Weighted clusters for the spin-1 Heisenberg model on the hexaboride net, J = (1, −0.6)

Spins 1 sit on the infinite hexaboride net (octahedra joined into a cubic array). Its 3D cell has six sites (A1 to A6), and A3(1,0,0) is A3 shifted by (1,0,0) cells. Each cell's 15 bonds form two symmetry classes:
class 1, J₁ = 1: A1–A2, A1–A4, A1–A5, A1–A6, A2–A3, A2–A4, A2–A6, A3–A4, A3–A5, A3–A6, A4–A5, A5–A6 (making octahedra)
class 2, J₂ = −0.6: A1–A3(1,0,0), A2–A5(0,−1,0), A4–A6(0,0,1) (making dimers)
H = Σ J Sᵢ·Sⱼ counts each bond once, with ħ = 1. Bound the ground-state energy per site, e.

Bounds are rounded outwards (lower ones down, upper ones up). Gaps and percentages come from the printed numbers.

Let c₁, c₂ be the means of ⟨S·S⟩ over each class. Then e = 2c₁ − 0.3 c₂. Adding angular momenta shows −c₂ ≥ −1 on a bond and 3c₁ ≥ −3 on a triangle (A1, A2, A6). Multiplying by 0.3 and 2/3 and summing gives e ≥ −2.3000.

Any state bounds e from above. These repeat a unit along the given cell vectors, perhaps with commuting or disjoint gates on top, so that interval arithmetic can evaluate them on the infinite lattice.
optimized unit | repeated by | e ≤
six unentangled spins | (1,0,0) (0,1,0) (0,0,1) | −1.3 + 10⁻⁶
six spins with 15 commuting gates exp(−iθSᶻSᶻ), one a bond, in local axes | (1,0,0) (0,1,0) (0,0,1) | −1.4995
two 6-site clusters | (1,1,0) (1,0,1) (0,1,1) | −1.5645
two 6-site clusters joined by six 2-site gates | (1,1,0) (1,0,1) (0,1,1) | −1.5646

For Anderson's cluster bound, spread one cell's total couplings, 12 for c₁ and −1.8 for c₂, over the matching terms in a cluster, to make an operator W. Averaged over its symmetry copies, ⟨W⟩ = 6e in the ground state, so e ≥ λ/6 for its lowest eigenvalue λ. The weights can be tuned, and other terms added with weights that cancel over equivalent places, since neither changes that average. These are six of 31 clusters tried with tuned weights, each the best trade-off of bound and simplicity in its size range, except V, picked as a weaker contrast:
I, a class-1 triangle with one of its six neighbours: A1, A2, A6, A5(0,−1,0)
II, A1 with four of its five neighbours: A1, A3(1,0,0), A2, A4, A6
III, A1 with its five neighbours and one further site: A1, A2, A4, A5, A6, A3, A3(1,0,0)
IV, a class-1 bond with its six neighbours: A1, A2, A4, A6, A3, A5, A3(1,0,0), A5(0,−1,0)
V, a class-1 square with four of its six neighbours: A1, A2, A3, A5, A1(−1,0,0), A2(0,1,0), A3(1,0,0), A5(0,−1,0)
VI, a class-1 square with its six neighbours: A1, A2, A3, A5, A4, A6, A1(−1,0,0), A2(0,1,0), A3(1,0,0), A5(0,−1,0)

The table has certified lower bounds on e, with the number of free weights in brackets. The gap is from a row's best bound to the best trial state's energy, relative to that energy's magnitude, 1.5646.
cluster | sites | bonds by class | equal weights | tuned weights | added pair terms | added four-site terms | gap | seconds
I | 4 | 3+1 | −2.1289 | −2.1179 (1) | −2.0803 (2) | none free | 33% | <0.1
II | 5 | 5+1 | −2.1713 | −1.8646 (2) | −1.8048 (6) | −1.8015 (7) | 15% | 0.1
III | 7 | 12+1 | −1.7219 | −1.7126 (2) | −1.7117 (6) | −1.6874 (12) | 7.8% | 0.4
IV | 8 | 12+2 | −1.6970 | −1.6869 (4) | −1.6814 (14) | −1.6796 (52) | 7.4% | 1
V | 8 | 4+4 | −3.1090 | none free | none free | none free | 99% | 0.1
VI | 10 | 12+4 | −1.6658 | −1.6646 (1) | −1.6576 (6) | not run | 5.9% | 6
On VI, tuned weights close 1.2% of the gap from −1.6658 and added pair terms 6.9%. The 7 sites of III beat the 8 of V by 1.4216.

Number the sites of VI from 1 to 10. Each row's terms share its weight evenly.
for | terms | equal weight | mean in a ground state of that W | tuned weight
c₁ | 1–2, 1–4, 2–3, 3–4 | 4 | −0.783 | 3.8
c₁ | 1–5, 1–6, 2–5, 2–6, 3–5, 3–6, 4–5, 4–6 | 8 | −0.680 | 8.2
c₂ | 1–9, 2–10, 3–7, 4–8 | −1.8 | 0.791 | −1.8
Equal weights let c₁ be −0.783 on 1–2 but −0.680 on the equivalent 1–5. Tuning gives these two terms the weights 0.95 and 1.0, and both means become −0.713 in a mixture of the tuned W's lowest states. For total Sᶻ = 0, 1, 2, 3, 4, W's lowest levels are −9.9875, −9.9875, −9.9792, −9.9282, −9.7929, and no other sector goes below the least of them. With these rounded weights, interval Cholesky factorization proves W ≥ −9.9876, so e ≥ −1.6646.

That optimum still tells apart operators that the lattice makes equivalent. Added terms equalize the set below, the best of up to four tried, using one of the five further free weights.
added terms | mean beforehand | weight
S·S on 1–8, 1–10, 2–7, 2–9, 3–8, 3–10, 4–7, 4–9 | −0.722 | −0.17
S·S on 5–7, 5–8, 5–9, 5–10, 6–7, 6–8, 6–9, 6–10 | −0.169 | 0.17
The three earlier weights are now 4.01, 7.99, −1.8. With this rounding, W ≥ −9.9480, so e ≥ −1.6580, a gain of 0.0066. The table's −1.6576 comes from a separate certificate, with all six free weights tuned to seven decimals.

The best lower bound is the table's entry for VI with added pair terms, whose certificate isn't printed. So −1.6576 ≤ e ≤ −1.5646, which is 0.2646 to 0.3576 below the unentangled state's −1.3. Diagonalizing 12 sites with periods (1,0,0) (0,1,1) (0,1,−1) gives an uncertified −1.6853, which the lower bound rules out for the infinite lattice.
uncertified mean | optimum of cluster VI | best trial state | difference × coefficient in e
c₁ | −0.7068 | −0.6852 | 0.0432
c₂ | 0.8133 | 0.6480 | 0.0496
The last column adds up to 0.0928, which differs from cluster VI's gap of 0.0930 owing to rounding.

Retuning cluster IV, without added terms, at other values of J₂ gives these bounds, beside its uncertified means:
J₂ | e ≥ | c₁ | c₂
−1.2 | −1.9649 | −0.69 | 0.96
−1 | −1.8697 | −0.70 | 0.94
−0.8 | −1.7765 | −0.70 | 0.92
−0.4 | −1.6050 | −0.73 | 0.77
−0.2 | −1.5353 | −0.74 | 0.60
0.2 | −1.5408 | −0.73 | −0.72
Used as a trial state at another J₂, the original ground state has energy e + (0.5 c₂)(J₂ + 0.6), which can't be below that row's bound. Since e ≤ −1.5646, J₂ = −0.2 gives c₂ ≥ (−1.5353 + 1.5646)/0.2 ≥ 0.146.